# A lower bound from sets of anticommuting Pauli strings: one Se–F σ bond and two unpaired electrons of SeF⁺ at 2.00 Å

SeF⁺, with its nuclei 2.00 Å apart along z. We keep 4 electrons in 4 atom-centred combinations of ROHF/def2-TZVP orbitals of the triplet, and freeze the other 38. They are 1 = p(Se→F), 2 = p(F→Se), 3 = px(Se), 4 = py(Se). Only the Coulomb integrals (pp|qq) and the larger exchange integrals (pq|pq) are kept, and the mean field of the others is included in h.

H = Σ h_pq E_pq + ½ Σ (pq|rs) (E_pq E_rs − δ_qr E_ps), where E_pq = a†_p↑ a_q↑ + a†_p↓ a_q↓. It is defined by these rounded integrals, in units of 10 millihartree, with h_pq = h_qp and (pq|rs) = (qp|rs) = (rs|pq). Any others are zero.
h11 = −189, h22 = −220, h33 = −180, h44 = −180, h12 = −19
(11|11) = 47, (11|22) = 35, (11|33) = 40, (11|44) = 40, (22|22) = 96, (22|33) = 27, (22|44) = 27, (33|33) = 46, (33|44) = 41, (44|44) = 46
(13|13) = 3, (14|14) = 3, (34|34) = 3

Proved bounds are rounded outwards, and the gaps between them come from the printed numbers. Means, estimates and other approximate numbers below are rounded one at a time, so a list of them can miss its exact total in the last digit, and one that shows as zero may just be small. The bounds and gains that are used to compare choices come from unrounded coefficients, so a proof with rounded ones can differ from them. Choices that are combined are tuned again together, so their gains do not simply add.

The aim is to bound the lowest energy E with three up and one down electron from below, mainly by using which terms of H anticommute.

## Pauli strings

Give each spin orbital a qubit, and write a string as its 4 up qubits, a dot and its 4 down qubits. The Jordan–Wigner mapping turns an occupation into (1 − Z)/2, and a hop a†_p a_q + a†_q a_p into (XZ…ZX + YZ…ZY)/2, running from p to q. With fixed numbers of up and down electrons, exchanging X and Y in a half that has an even number of each, as all of ours do, leaves a string's mean unchanged. So we may add up the coefficients of such equivalent strings, and later use whichever of them is convenient. Then E is the mean, in the ground state, of
−504.75 + 26.75 ZIII·IIII + 41.5 IZII·IIII + 26 IIZI·IIII + 26 IIIZ·IIII + 26.75 IIII·ZIII + 41.5 IIII·IZII + 26 IIII·IIZI + 26 IIII·IIIZ + 8.75 ZZII·IIII + 9.25 ZIZI·IIII + 9.25 ZIIZ·IIII + 11.75 ZIII·ZIII + 8.75 ZIII·IZII + 10 ZIII·IIZI + 10 ZIII·IIIZ + 6.75 IZZI·IIII + 6.75 IZIZ·IIII + 8.75 IZII·ZIII + 24 IZII·IZII + 6.75 IZII·IIZI + 6.75 IZII·IIIZ + 9.5 IIZZ·IIII + 10 IIZI·ZIII + 6.75 IIZI·IZII + 11.5 IIZI·IIZI + 10.25 IIZI·IIIZ + 10 IIIZ·ZIII + 6.75 IIIZ·IZII + 10.25 IIIZ·IIZI + 11.5 IIIZ·IIIZ + 8.75 IIII·ZZII + 9.25 IIII·ZIZI + 9.25 IIII·ZIIZ + 6.75 IIII·IZZI + 6.75 IIII·IZIZ + 9.5 IIII·IIZZ − 19 XXII·IIII − 19 IIII·XXII + 3 XZXI·XZXI + 3 XZZX·XZZX + 3 IIXX·IIXX

Each string P has P² = 1, so 1 ± P = (1 ± P)²/2 is a square. Bounding every string by itself gives E ≥ −504.75 − 551.75 = −1056.5.

## A trial state

H is small enough to diagonalize numerically, so we use the ground state and its energy to choose a short trial state, allowing up to nine configurations and 36 determinants in all. For an upper bound, mix these configurations, where |02↑↑⟩ means a†_2↑ a†_2↓ a†_3↑ a†_4↑ acting on the vacuum, and so on:
φ1 = |↑↓↑↑⟩ − |↓↑↑↑⟩
φ2 = |02↑↑⟩
φ3 = |20↑↑⟩
The determinant |↑↓↑↑⟩ has the energy −189 − 220 − 180 − 180 + 35 + 40 + 40 + 27 + 27 + 41 − 3 − 3 − 3 = −568. By the Slater–Condon rules, the lower triangle of ⟨φi|H + 568|φj⟩ is
φ1: 6
φ2: −38, 10
φ3: −38, 0, 69
Take ψ = 19 φ1 + 20 φ2 + 7 φ3. Then ⟨ψ|H + 568|ψ⟩ = −29441 and ⟨ψ|ψ⟩ = 1171, so E ≤ −568 − 29441/1171 ≤ −593.14.

## Using the numbers of electrons

A term c P wastes |c| + c ⟨P⟩, which we work out, like the later slacks and sums of squares, from unrounded means. In ψ, the strings with only Z waste about 449.7, because they can't all take their best signs at once, and the others waste 13.7. But the numbers of electrons are fixed, so
M↑ = 2 + ZIII·IIII + IZII·IIII + IIZI·IIII + IIIZ·IIII
M↓ = −2 + IIII·ZIII + IIII·IZII + IIII·IIZI + IIII·IIIZ
are zero. So we can add ½ (M B + B M) for any B, which is the product M B without the pairs of strings that anticommute. Each string in B adds its coefficient to all its products with a single Z, so it can reduce several of them at once. We can also subtract a product (1 ± P)(1 ± P′) of commuting strings, which is a square, and wastes little if one factor nearly vanishes in ψ. We let B have a constant, each single Z and each hop with a nonzero (pq|rr), and allow every product in which P and P′ are single Z, or are ZZ that share a Z. We expect good multiples to cancel the strings whose signs are wrong for ψ, and to leave large ones with the right sign, as the next step will need those. To find the multiples, we don't use ψ, but look ahead, and tune them for a high bound together with sets of anticommuting strings of any size, with a small penalty on the products. We keep those multiples throughout, though others may suit single strings or pairs better. With multiples that were tuned numerically, together with anticommuting sets, adding
M↑ (−17.25 − 5 ZIII·IIII − 3.75 IZII·IIII − 4.25 IIZI·IIII − 4.25 IIIZ·IIII − 10 IIII·ZIII − 8.25 IIII·IZII − 10 IIII·IIZI − 10 IIII·IIIZ) + M↓ (−21.25 + 3.25 IZII·IIII − 4.5 IIII·ZIII − 2 IIII·IZII − 4.75 IIII·IIZI − 4.75 IIII·IIIZ)
and subtracting
7.75(1 + IZII·IIII)(1 + IIII·IZII) + 0.5(1 + ZIII·ZIII)(1 + ZIII·IZII) + 1.5(1 − IZZI·IIII)(1 + IZII·IZII) + 1.5(1 − IZIZ·IIII)(1 + IZII·IZII) + 1.75(1 + IZII·ZIII)(1 + IZII·IZII) + 0.5(1 + IIZZ·IIII)(1 + IIZI·IIZI) + 0.5(1 + IIZZ·IIII)(1 + IIZI·IIIZ)
leaves the constant −544 and these strings.

| string | coefficient | mean in ψ |
| --- | --- | --- |
| ZIII·IIII | −0.5 | 0.30 |
| IZII·IIII | 2.5 | −0.30 |
| IIZI·IIII | 0.25 | −1.00 |
| IIIZ·IIII | 0.25 | −1.00 |
| IIII·ZIII | −5.5 | 0.30 |
| IIII·IIZI | −5.75 | 1.00 |
| IIII·IIIZ | −5.75 | 1.00 |
| ZIII·ZIII | 1.25 | −0.23 |
| IZZI·IIII | 0.25 | 0.30 |
| IZIZ·IIII | 0.25 | 0.30 |
| IZII·ZIII | 0.25 | 0.23 |
| IZII·IZII | 6.5 | −0.23 |
| IIZI·IIZI | 1 | −1.00 |
| IIZI·IIIZ | −0.25 | −1.00 |
| IIIZ·IIZI | −0.25 | −1.00 |
| IIIZ·IIIZ | 1 | −1.00 |
| XXII·IIII | −19 | 0.88 |
| IIII·XXII | −19 | 0.88 |
| XZXI·XZXI | 3 | 0.00 |
| XZZX·XZZX | 3 | 0.00 |
| IIXX·IIXX | 3 | 0.00 |

The products waste about 1.8. Now the strings with only Z waste about 13.9 and the others 13.7, and bounding each by itself gives E ≥ −544 − 78.5 = −622.5.

## Pairs of anticommuting strings

Two strings anticommute when the number of places at which they have different letters, neither of them I, is odd. If all the strings in A = Σ c P anticommute with each other, their cross terms cancel and A² = Σ c². So for any r ≥ √(Σ c²), r + A ≥ (r + A)²/2r ≥ 0, and the whole set costs r in place of Σ |c|. We take r to be that root, rounded up. A small term x that joins a large term z then adds only about x²/2z. So we expect a string whose mean is small to do best with a partner that is large and already has the right sign. A large string can be divided among several sets, and it is best divided in proportion to the sizes of its partners.

Searching numerically through the 40 inequivalent pairs for the best bound, and then dropping any that add little, gives these.

| set | r | slack in ψ |
| --- | --- | --- |
| −0.5 ZIII·IIII − XXII·IIII | 1.12 | 0.09 |
| 2.5 IZII·IIII − 4.8 XXII·IIII | 5.42 | 0.47 |
| 1.25 ZIII·ZIII − 2.4 XXII·IIII | 2.71 | 0.32 |
| 0.25 IZZI·IIII − 0.5 XXII·IIII | 0.56 | 0.20 |
| 0.25 IZII·ZIII − 0.5 XXII·IIII | 0.56 | 0.18 |
| 5.1 IZII·IZII − 9.8 XXII·IIII | 11.05 | 1.27 |
| −5.5 IIII·ZIII − 10.6 IIII·XXII | 11.95 | 1.01 |
| 1.4 IZII·IZII − 2.6 IIII·XXII | 2.96 | 0.36 |
| −5.8 IIII·XXII + 3 XZXI·XZXI | 6.53 | 1.45 |
| −5.75 IIII·IIIZ + 3 XZZX·XZZX | 6.49 | 0.74 |
| −5.75 IIII·IIZI + 3 IIXX·IIYY | 6.49 | 0.74 |

That leaves, outside any set,
0.25 IIZI·IIII + 0.25 IIIZ·IIII + 0.25 IZIZ·IIII + IIZI·IIZI − 0.25 IIZI·IIIZ − 0.25 IIIZ·IIZI + IIIZ·IIIZ
whose sizes add up to 3.25, with a slack of about 1.32 in ψ.
Hence E ≥ −544 − 1.12 − 5.42 − 2.71 − 0.56 − 0.56 − 11.05 − 11.95 − 2.96 − 6.53 − 6.49 − 6.49 − 3.25 = −603.09.

## Larger sets

The same square shows that the means of anticommuting strings obey the uncertainty relation Σ ⟨P⟩² ≤ 1. The bound above, with its best shares, would be reached if each string had the mean −c/r of its set, or ±1 outside any set. A larger set can help only if those means break the relation. Repeat the numerical search, with sets of any size. Its result includes six larger sets. The table has the three with the largest r, and for comparison four random sets, cut to their three largest strings. The last column is what each would add alone to the pairs' bound (computed, not proved).

| source | strings | means that reach the bound | their sum of squares | the same sum in ψ | gain |
| --- | --- | --- | --- | --- | --- |
| the search | IIII·ZIII, IIII·XXII, XZXI·XZXI, YZZY·XZZX | 0.46, 0.89, −0.46, −0.46 | 1.43 | 0.86 | 1.5 |
| the search | IIII·IIZI, XZXI·XZXI, IIXX·IIYY | 0.89, −0.46, −0.46 | 1.21 | 1.00 | 0.6 |
| the search | IIII·IIIZ, XZZX·XZZX, IIXX·IIYY | 0.89, −0.46, −0.46 | 1.21 | 1.00 | 0.4 |
| random | IZZI·IIII, XXII·IIII, XZXI·XZXI | −0.46, 0.89, −0.46 | 1.21 | 0.86 | 0.1 |
| random | IZZI·IIII, XZXI·XZXI, IIXX·IIYY | −0.46, −0.46, −0.46 | 0.64 | 0.09 | 0.0 |
| random | XXII·IIII, XZXI·XZXI, XZZX·YZZY | 0.89, −0.46, −0.46 | 1.21 | 0.77 | 0.4 |
| random | IIII·XXII, XZXI·XZXI, YZZY·XZZX | 0.89, −0.46, −0.46 | 1.21 | 0.77 | 0.4 |

In full, that search gives these sets.

| set | r | slack in ψ |
| --- | --- | --- |
| 2.5 IZII·IIII − 4.7 XXII·IIII | 5.33 | 0.46 |
| 6.5 IZII·IZII − 12.3 XXII·IIII | 13.92 | 1.63 |
| 1.25 ZIII·ZIII − 3.2 IIII·XXII | 3.44 | 0.34 |
| 0.25 IZZI·IIII − 0.5 XXII·IIII + 0.1 XZXI·XZXI | 0.57 | 0.21 |
| 0.25 IZIZ·IIII − 0.5 XXII·IIII + 0.1 XZZX·XZZX | 0.57 | 0.21 |
| −0.5 ZIII·IIII − XXII·IIII + 0.1 XZXI·XZXI + 0.1 XZZX·YZZY | 1.13 | 0.10 |
| −5.5 IIII·ZIII − 15.8 IIII·XXII + 2.1 XZXI·XZXI + 2.1 YZZY·XZZX | 17 | 1.51 |
| −5.75 IIII·IIZI + 0.7 XZXI·XZXI + 1.5 IIXX·IIYY | 5.99 | 0.24 |
| −5.75 IIII·IIIZ + 0.7 XZZX·XZZX + 1.5 IIXX·IIYY | 5.99 | 0.24 |

That leaves, outside any set,
0.25 IIZI·IIII + 0.25 IIIZ·IIII + 0.25 IZII·ZIII + IIZI·IIZI − 0.25 IIZI·IIIZ − 0.25 IIIZ·IIZI + IIIZ·IIIZ
whose sizes add up to 3.25, with a slack of about 1.31 in ψ.
Hence E ≥ −544 − 5.33 − 13.92 − 3.44 − 0.57 − 0.57 − 1.13 − 17 − 5.99 − 5.99 − 3.25 = −601.19.

## Result

So −601.19 ≤ E ≤ −593.14 is proved for this Hamiltonian. The window is 8.05 wide (about 81 millihartree). Diagonalizing in floating point gives E ≈ −593.53, which isn't part of the proof.

# The same method for one Se–F σ bond and two unpaired electrons of SeF⁺ at 2.40 Å

SeF⁺, with its nuclei 2.40 Å apart along z. We keep 4 electrons in 4 atom-centred combinations of ROHF/def2-TZVP orbitals of the triplet, and freeze the other 38. They are 1 = p(Se→F), 2 = p(F→Se), 3 = px(Se), 4 = py(Se). Only the Coulomb integrals (pp|qq) and the larger exchange integrals (pq|pq) are kept, and the mean field of the others is included in h.

H = Σ h_pq E_pq + ½ Σ (pq|rs) (E_pq E_rs − δ_qr E_ps), where E_pq = a†_p↑ a_q↑ + a†_p↓ a_q↓. It is defined by these rounded integrals, in units of 10 millihartree, with h_pq = h_qp and (pq|rs) = (qp|rs) = (rs|pq). Any others are zero.
h11 = −181, h22 = −183, h33 = −176, h44 = −176, h12 = −9
(11|11) = 45, (11|22) = 28, (11|33) = 40, (11|44) = 40, (22|22) = 90, (22|33) = 22, (22|44) = 22, (33|33) = 47, (33|44) = 41, (44|44) = 47
(13|13) = 3, (14|14) = 3, (34|34) = 3

The aim is to bound the lowest energy E with three up and one down electron from below, mainly by using which terms of H anticommute.

## Pauli strings

Give each spin orbital a qubit, and write a string as its 4 up qubits, a dot and its 4 down qubits. With fixed numbers of up and down electrons, exchanging X and Y in a half that has an even number of each, as all of ours do, leaves a string's mean unchanged. So we may add up the coefficients of such equivalent strings, and later use whichever of them is convenient. Then E is the mean, in the ground state, of
−470.25 + 26.75 ZIII·IIII + 33 IZII·IIII + 26.25 IIZI·IIII + 26.25 IIIZ·IIII + 26.75 IIII·ZIII + 33 IIII·IZII + 26.25 IIII·IIZI + 26.25 IIII·IIIZ + 7 ZZII·IIII + 9.25 ZIZI·IIII + 9.25 ZIIZ·IIII + 11.25 ZIII·ZIII + 7 ZIII·IZII + 10 ZIII·IIZI + 10 ZIII·IIIZ + 5.5 IZZI·IIII + 5.5 IZIZ·IIII + 7 IZII·ZIII + 22.5 IZII·IZII + 5.5 IZII·IIZI + 5.5 IZII·IIIZ + 9.5 IIZZ·IIII + 10 IIZI·ZIII + 5.5 IIZI·IZII + 11.75 IIZI·IIZI + 10.25 IIZI·IIIZ + 10 IIIZ·ZIII + 5.5 IIIZ·IZII + 10.25 IIIZ·IIZI + 11.75 IIIZ·IIIZ + 7 IIII·ZZII + 9.25 IIII·ZIZI + 9.25 IIII·ZIIZ + 5.5 IIII·IZZI + 5.5 IIII·IZIZ + 9.5 IIII·IIZZ − 9 XXII·IIII − 9 IIII·XXII + 3 XZXI·XZXI + 3 XZZX·XZZX + 3 IIXX·IIXX

Bounding every string by itself gives E ≥ −470.25 − 497.25 = −967.5.

## A trial state

H is small enough to diagonalize numerically, so we use the ground state and its energy to choose a short trial state, allowing up to nine configurations and 36 determinants in all. For an upper bound, mix these configurations, where |02↑↑⟩ means a†_2↑ a†_2↓ a†_3↑ a†_4↑ acting on the vacuum, and so on:
φ1 = |↑↑↓↑⟩ − 2|↑↓↑↑⟩ + |↓↑↑↑⟩
φ2 = |02↑↑⟩
φ3 = |20↑↑⟩
The determinant |↑↑↓↑⟩ has the energy −181 − 183 − 176 − 176 + 28 + 40 + 40 + 22 + 22 + 41 − 3 = −526. By the Slater–Condon rules, the lower triangle of ⟨φi|H + 526|φj⟩ is
φ1: −30
φ2: 27, 24
φ3: 27, 0, 49
Take ψ = 10 φ1 − 8 φ2 − 5 φ3. Then ⟨ψ|H + 526|ψ⟩ = −7259 and ⟨ψ|ψ⟩ = 689, so E ≤ −526 − 7259/689 ≤ −536.53.

## Using the numbers of electrons

A term c P wastes |c| + c ⟨P⟩, which we work out, like the later slacks and sums of squares, from unrounded means. In ψ, the strings with only Z waste about 415.0, because they can't all take their best signs at once, and the others waste 15.9. But the numbers of electrons are fixed, so
M↑ = 2 + ZIII·IIII + IZII·IIII + IIZI·IIII + IIIZ·IIII
M↓ = −2 + IIII·ZIII + IIII·IZII + IIII·IIZI + IIII·IIIZ
are zero. So we can add ½ (M B + B M) for any B, which is the product M B without the pairs of strings that anticommute. With multiples that were tuned numerically, together with anticommuting sets, adding
M↑ (−17.25 − 4.75 ZIII·IIII − 2.25 IZII·IIII − 4.5 IIZI·IIII − 4.5 IIIZ·IIII − 10 IIII·ZIII − 6.75 IIII·IZII − 10 IIII·IIZI − 10 IIII·IIIZ) + M↓ (−18.75 + 4.5 IZII·IIII − 4.5 IIII·ZIII − 0.75 IIII·IZII − 4.75 IIII·IIZI − 4.75 IIII·IIIZ)
and subtracting
2.25(1 + IZII·IIII)(1 + IIII·IZII) + 0.25(1 + ZIII·ZIII)(1 + ZIII·IZII) + 1.25(1 − IZZI·IIII)(1 + IZII·IZII) + 1.25(1 − IZIZ·IIII)(1 + IZII·IZII) + 1.5(1 + IZII·ZIII)(1 + IZII·IZII) + 0.25(1 + IIZZ·IIII)(1 + IIZI·IIZI) + 0.25(1 + IIZZ·IIII)(1 + IIZI·IIIZ)
leaves the constant −505 and these strings.

| string | coefficient | mean in ψ |
| --- | --- | --- |
| IIII·ZIII | −3 | 0.64 |
| IIII·IIZI | −3 | 0.71 |
| IIII·IIIZ | −3 | 1.00 |
| ZIII·ZIII | 1 | −0.74 |
| IZII·IZII | 14 | −0.74 |
| IIZI·IIZI | 1.5 | −1.00 |
| IIIZ·IIIZ | 1.5 | −1.00 |
| XXII·IIII | −9 | 0.61 |
| IIII·XXII | −9 | 0.52 |
| XZXI·XZXI | 3 | −0.29 |
| XZZX·XZZX | 3 | 0.00 |
| IIXX·IIXX | 3 | 0.00 |

The products waste about 0.7. Now the strings with only Z waste about 5.8 and the others 15.9, and bounding each by itself gives E ≥ −505 − 54 = −559.

## Pairs of anticommuting strings

Searching numerically through the 18 inequivalent pairs for the best bound, and then dropping any that add little, gives these.

| set | r | slack in ψ |
| --- | --- | --- |
| 7.5 IZII·IZII − 9 XXII·IIII | 11.72 | 0.67 |
| ZIII·ZIII − 1.2 IIII·XXII | 1.57 | 0.20 |
| 6.5 IZII·IZII − 7.8 IIII·XXII | 10.16 | 1.26 |
| −3 IIII·ZIII + 3 XZXI·XZXI | 4.25 | 1.47 |
| −3 IIII·IIIZ + 3 XZZX·XZZX | 4.25 | 1.25 |
| −3 IIII·IIZI + 3 IIXX·IIYY | 4.25 | 2.12 |

That leaves, outside any set,
1.5 IIZI·IIZI + 1.5 IIIZ·IIIZ
whose sizes add up to 3, with a slack of about 0.00 in ψ.
Hence E ≥ −505 − 11.72 − 1.57 − 10.16 − 4.25 − 4.25 − 4.25 − 3 = −544.2.

## Larger sets

Repeat the numerical search, with sets of any size. Its result includes three larger sets. The table has those, and for comparison two random sets, cut to their three largest strings. The last column is what each would add alone to the pairs' bound (computed, not proved).

| source | strings | means that reach the bound | their sum of squares | the same sum in ψ | gain |
| --- | --- | --- | --- | --- | --- |
| the search | IIII·ZIII, IIII·XXII, XZXI·XZXI, YZZY·XZZX | 0.71, 0.77, −0.71, −0.71 | 2.09 | 0.76 | 2.1 |
| the search | IIII·IIZI, XZXI·XZXI, IIXX·IIYY | 0.71, −0.71, −0.71 | 1.50 | 0.59 | 0.6 |
| the search | IIII·IIIZ, XZZX·XZZX, IIXX·IIYY | 0.71, −0.71, −0.71 | 1.50 | 1.00 | 0.6 |
| random | IIII·ZIII, XZXI·XZXI, XZZX·YZZY | 0.71, −0.71, −0.71 | 1.50 | 0.49 | 0.6 |
| random | XXII·IIII, XZXI·XZXI, XZZX·YZZY | 0.77, −0.71, −0.71 | 1.59 | 0.46 | 0.4 |

In full, that search gives these sets.

| set | r | slack in ψ |
| --- | --- | --- |
| ZIII·ZIII − 0.9 XXII·IIII | 1.35 | 0.06 |
| 8.5 IZII·IZII − 8.1 XXII·IIII | 11.75 | 0.51 |
| 5.5 IZII·IZII − 5.2 IIII·XXII | 7.57 | 0.77 |
| −3 IIII·ZIII − 3.8 IIII·XXII + 1.8 XZXI·XZXI + 1.8 YZZY·XZZX | 5.47 | 1.05 |
| −3 IIII·IIZI + 1.2 XZXI·XZXI + 1.5 IIXX·IIYY | 3.57 | 1.09 |
| −3 IIII·IIIZ + 1.2 XZZX·XZZX + 1.5 IIXX·IIYY | 3.57 | 0.57 |

That leaves, outside any set,
1.5 IIZI·IIZI + 1.5 IIIZ·IIIZ
whose sizes add up to 3, with a slack of about 0.00 in ψ.
Hence E ≥ −505 − 1.35 − 11.75 − 7.57 − 5.47 − 3.57 − 3.57 − 3 = −541.28.

## Result

So −541.28 ≤ E ≤ −536.53 is proved for this Hamiltonian. The window is 4.75 wide (about 48 millihartree). Diagonalizing in floating point gives E ≈ −537.73, which isn't part of the proof.